Anticommutators of three-fermion operators for the Hubbard model on an infinite decorated chain of four sites per cell

The number of electrons is free. h is the hopping below for each spin, plus U(n↑ − ½)(n↓ − ½) on each site of one cell. H is the sum of h over all shifts of the site numbers by multiples of 4. Enclose the ground-state energy per cell, e₀, for
  (a) the hopping (−c₁†c₃ − c₁†c₄ − c₁†c₅ − 4c₁†c₆ − c₂†c₃ − c₂†c₄ − c₂†c₅ + h.c.), with U = 8
  (b) the hopping (−c₁†c₃ − c₁†c₄ − 4c₁†c₅ − 4c₁†c₆ − c₂†c₃ − c₂†c₄ − 4c₂†c₅ + h.c.), with U = 8, 8, 16, 16 site by site
  (c) the hopping (−4c₁†c₃ − 4c₁†c₄ − 4c₁†c₅ − 2c₁†c₆ − 2c₂†c₃ − 2c₂†c₄ − c₂†c₅ + h.c.), with U = 8
  (d) the hopping (−c₁†c₃ − c₁†c₄ − c₁†c₅ − 3c₁†c₆ − c₂†c₃ − c₂†c₄ − c₂†c₅ + h.c.), with U = 24

Bounds are rounded outwards (lower ones down, upper ones up). Percentages come from the rounded numbers as printed.

(a) For the annihilator χ of one site and spin, let ζ = 2n − 1 for the opposite spin there. Let η be (U/8)ζχ plus each neighbour's annihilator times a share of that bond's hopping. Then η†η + ηη† is the number r², the sum of the squared coefficients. With A = rχ + η and B = rχ − η, A†A + BB† = 2r(r + K), where K is the site's shares of the bonds plus half its interaction. So K ≥ −r. Take, for one translate of each site,
  at c₅, η = ζc₅ − (1/2)c₁ − (1/2)c₂ − (1/2)c₇ − (1/2)c₈ − (1/2)c₉ − 2c₁₀, r² = 1 + 1/4 + 1/4 + 1/4 + 1/4 + 1/4 + 4 = 25/4
  at c₆, η = ζc₆ − 2c₁ − (1/2)c₇ − (1/2)c₈ − (1/2)c₉, r² = 1 + 4 + 1/4 + 1/4 + 1/4 = 23/4
  at c₃, η = ζc₃ − (1/2)c₁ − (1/2)c₂, r² = 1 + 1/4 + 1/4 = 3/2
  at c₄, η = ζc₄ − (1/2)c₁ − (1/2)c₂, r² = 1 + 1/4 + 1/4 = 3/2
Each bond's two shares add up to its hopping, so H is the sum of the K over sites and spins, and e₀ ≥ −2(5/2 + √23/2 + √6/2 + √6/2) = −5 − 2√6 − √23 ≥ −14.6949.

For an upper bound, use a product of dimers, between which hopping has mean 0. A dimer with hopping t and repulsions U and U′ has the ground-state energy −√(4t² + (U + U′)²/16), and a lone electron has −U/4. Take the dimer 1–6 in every cell, and one electron on each remaining site. Then e₀ ≤ −√(64 + 16) − 2 − 2 = −4 − 4√5 ≤ −12.9442.

Hence −14.6949 ≤ e₀ ≤ −12.9442, a gap of 35% of the trial energy's depth below the level of separate atoms (at −8).

(b) Take, for one translate of each site,
  at c₅, η = ζc₅ − 2c₁ − 3c₂ − (1/2)c₇ − (1/2)c₈ − 2c₉ − 3c₁₀, r² = 1 + 4 + 9 + 1/4 + 1/4 + 4 + 9 = 55/2
  at c₆, η = ζc₆ − c₁ − (1/2)c₇ − (1/2)c₈ − c₉, r² = 1 + 1 + 1/4 + 1/4 + 1 = 7/2
  at c₃, η = 2ζc₃ − (1/2)c₁ − (1/2)c₂, r² = 4 + 1/4 + 1/4 = 9/2
  at c₄, η = 2ζc₄ − (1/2)c₁ − (1/2)c₂, r² = 4 + 1/4 + 1/4 = 9/2
So e₀ ≥ −2(√110/2 + √14/2 + 3√2/2 + 3√2/2) = −6√2 − √14 − √110 ≥ −22.7151.

Take the dimer 2–5 in every cell, and one electron on each remaining site. Then e₀ ≤ −√(64 + 16) − 4 − 4 = −8 − 4√5 ≤ −16.9442.

Hence −22.7151 ≤ e₀ ≤ −16.9442, a gap of 117% of the trial energy's depth below the level of separate atoms (at −12).

(c) Take, for one translate of each site,
  at c₅, η = ζc₅ − 2c₁ − (1/2)c₂ − 3c₇ − 3c₈ − 2c₉ − (3/2)c₁₀, r² = 1 + 4 + 1/4 + 9 + 9 + 4 + 9/4 = 59/2
  at c₆, η = ζc₆ − (1/2)c₁ − c₇ − c₈ − (1/2)c₉, r² = 1 + 1/4 + 1 + 1 + 1/4 = 7/2
  at c₃, η = ζc₃ − c₁ − c₂, r² = 1 + 1 + 1 = 3
  at c₄, η = ζc₄ − c₁ − c₂, r² = 1 + 1 + 1 = 3
So e₀ ≥ −2(√118/2 + √14/2 + √3 + √3) = −4√3 − √14 − √118 ≥ −21.5327.

Take the dimers 1–4 and 2–3 in every cell. Then e₀ ≤ −√(64 + 16) − √(16 + 16) = −4√2 − 4√5 ≤ −14.6011.

Hence −21.5327 ≤ e₀ ≤ −14.6011, a gap of 105% of the trial energy's depth below the level of separate atoms (at −8).

(d) Take, for one translate of each site,
  at c₅, η = 3ζc₅ − (1/2)c₁ − (1/2)c₂ − (1/2)c₇ − (1/2)c₈ − (1/2)c₉ − (3/2)c₁₀, r² = 9 + 1/4 + 1/4 + 1/4 + 1/4 + 1/4 + 9/4 = 25/2
  at c₆, η = 3ζc₆ − (3/2)c₁ − (1/2)c₇ − (1/2)c₈ − (1/2)c₉, r² = 9 + 9/4 + 1/4 + 1/4 + 1/4 = 12
  at c₃, η = 3ζc₃ − (1/2)c₁ − (1/2)c₂, r² = 9 + 1/4 + 1/4 = 19/2
  at c₄, η = 3ζc₄ − (1/2)c₁ − (1/2)c₂, r² = 9 + 1/4 + 1/4 = 19/2
So e₀ ≥ −2(5√2/2 + 2√3 + √38/2 + √38/2) = −5√2 − 4√3 − 2√38 ≥ −26.3281.

Take the dimer 1–6 in every cell, and one electron on each remaining site. Then e₀ ≤ −√(36 + 144) − 6 − 6 = −12 − 6√5 ≤ −25.4164.

Hence −26.3281 ≤ e₀ ≤ −25.4164, a gap of 64% of the trial energy's depth below the level of separate atoms (at −24).